Is there a complete gap above band 1 of a rectangular lattice with plane group pm?

An atom in the infinite continuum has H = −∇² + V with

V = 0.4 sin y + 0.4 cos x − 0.4 cos x cos y.

The coordinates are the phases bᵢ·r of the cell's reciprocal basis, so ∇² = ∂x² + 0.5∂y², with energies in units of ħ²b₁²/2m. Reciprocal vectors G = (h, j) have integer entries, and |G|² = h² + 0.5j². Bound Δ = min E₂(k) − max E₁(k), over the whole Brillouin zone of the primitive cell.

Bounds are rounded outwards (lower ones down, upper ones up), and squared distances are rounded up. Percentages and bounds on Δ come from the printed numbers, unless marked “before rounding” or “by slope”.

Term by term V ≥ −(0.4×1 + 0.4×1 + 0.4×1) = −1.2, and subdividing the cell proves V ≥ v = −0.966. Treated as separate oscillators (uncertified), the wells give Δ ≈ 0.75.

well at (in units of π) | per primitive cell | V | curvatures κ | quanta √(2κ) | lowest level
(1, 5/4) | 1 | −0.966 | 0.283, 0.683 | 0.752, 1.17 | −0.005

Symmetry and time reversal leave 1/4 of the zone, a quadrilateral with corners Γ = (0, 0), Y = (0, 1/2), X = (1/2, 0) and S = (1/2, 1/2), where |k|² ≤ 3/8. Plane waves up to a cutoff give upper bounds. On the rest H(k) ≥ d(G) = (|G| − |k|max)² − 0.966. If every d exceeds 0.5, subtracting Σ V|G⟩⟨G|V/(d − 0.5) over them (Schur) gives a lower matrix, whose levels below 0.5 are lower bounds at every k. Where a coarse search puts the edges, the two matrices give:

G² up to | waves | least d | E₁ at S | E₂ at Y
2 | 11 | (√3 − 0.612)² − 0.966 ≈ 0.3 | ≤ −0.094, no lower bound | ≤ 0.185, no lower bound
5.5 | 27 | (√6 − 0.612)² − 0.966 ≈ 2.4 | [−0.1239, −0.1212] | [0.17552, 0.17604]
11 | 51 | (√12 − 0.612)² − 0.966 ≈ 7.2 | [−0.122700, −0.122698] | [0.175839, 0.175840]

With 51 waves, the symmetry points and corners show that Δ ≤ 0.176 + 0.123 = 0.299:

k | levels for V = 0 | E₁ | E₂
Γ | 0, 1/2 (×2) | [−0.236, −0.235] | [0.344, 0.345]
Y | 1/8 (×2) | [−0.214, −0.213] | [0.175, 0.176]
X | 1/4 (×2) | [−0.141, −0.140] | [0.272, 0.273]
S | 3/8 (×4) | [−0.123, −0.122] | [0.293, 0.294]

In between, use that H(k) − |k|² is affine in k. Cut the domain into six cells and freeze the lowest state of each centre. Its energy is at least E₁ and convex in k, so the corners prove E₁ ≤ −0.071:

corners | top Ritz value there
Γ, Y, (1/4, 1/4) | −0.207, −0.175, −0.173
Γ, (1/4, 0), (1/4, 1/4) | −0.222, −0.189, −0.171
(1/4, 0), X, (1/4, 1/4) | −0.185, −0.091, −0.168
(1/4, 1/4), Y, (1/4, 1/2) | −0.165, −0.198, −0.166
(1/4, 1/4), (1/4, 1/2), S | −0.161, −0.163, −0.071
(1/4, 1/4), X, S | −0.145, −0.100, −0.071

For E₂, cut the domain afresh, and in each cell add to the lower matrix a large multiple of the projector on the centre's lowest state. That has rank one, so the least eigenvalue μ is still at most E₂. For any point c, μ − |k − c|² is concave in k, so its least value at the corners bounds the whole cell. With rounded entries this gives E₂ ≥ 0.165:

corners | μ there | c | squared distance to c | least difference
Γ, (0, 1/4), (1/4, 1/4) | 0.335, 0.235, 0.268 | (0.06, 0.25) | 0.035, 0.004, 0.037 | 0.231
Γ, X, S | 0.332, 0.229, 0.217 | (0.35, 0.27) | 0.159, 0.059, 0.049 | 0.168
(0, 1/4), Y, (1/8, 3/8) | 0.229, 0.165, 0.203 | Y | 0.032, 0, 0.024 | 0.165
(0, 1/4), (1/8, 3/8), (1/4, 1/4) | 0.237, 0.199, 0.271 | (1/8, 3/8) | 0.024, 0, 0.024 | 0.199
(1/4, 1/4), Y, (1/4, 1/2) | 0.258, 0.171, 0.212 | (0.04, 0.5) | 0.076, 0.002, 0.045 | 0.167
(1/4, 1/4), (1/4, 1/2), S | 0.256, 0.212, 0.251 | (0.3, 0.5) | 0.034, 0.003, 0.040 | 0.209

Conversely, E₁ ≥ −0.122700 at S and E₂ ≤ 0.175840 at Y, so Δ ≤ 0.298540. The slack is the distance to that, as a share of its size. Now bisect the worst cell repeatedly, each half keeping its parent's bound if that is better. Here the corner values and distances aren't rounded. For comparison, the last column uses only that √(E + 0.966) has slope at most 1 in k, with at least as many cells.

cells | max E₁ ≤ | min E₂ ≥ | Δ ≥ | slack | time | Δ ≥, by slope
2 + 2 | 0.004 | 0.112 | 0.108 | 64% | 15 ms | −1.014
6 + 6 | −0.071 | 0.165 | 0.236 | 21% | 56 ms | −0.402
24 + 24 | −0.1204 | 0.1758 | 0.2962 | 0.78% | 0.2 s | −0.024
100 + 24 | −0.122698 | 0.175815 | 0.298513 | 0.0090% | 0.5 s | 0.179

So 0.298513 ≤ Δ ≤ 0.298540, and the gap is complete. Before rounding, the cutoff's uncertainty in the two levels behind the upper bound makes up 5.2% of this interval. Discarding the cells whose bounds rule them out puts the maximum within 0.0046 of S and the minimum within 0.02 of Y, up to symmetry, so the gap is indirect. The oscillator estimate is about 2.5 times the gap.

The same proof at other depths gives:

V scaled by | max E₁ | min E₂ | Δ
0.25 | [0.263, 0.264] | [0.165, 0.166] | [−0.099, −0.097]
0.5 | [0.143, 0.144] | [0.187, 0.188] | [0.043, 0.045]
0.75 | [0.013, 0.016] | [0.190, 0.191] | [0.174, 0.178]
1 | [−0.122700, −0.122698] | [0.175815, 0.175840] | [0.298513, 0.298540]

The gap opens between 0.25 and 0.5 times this depth.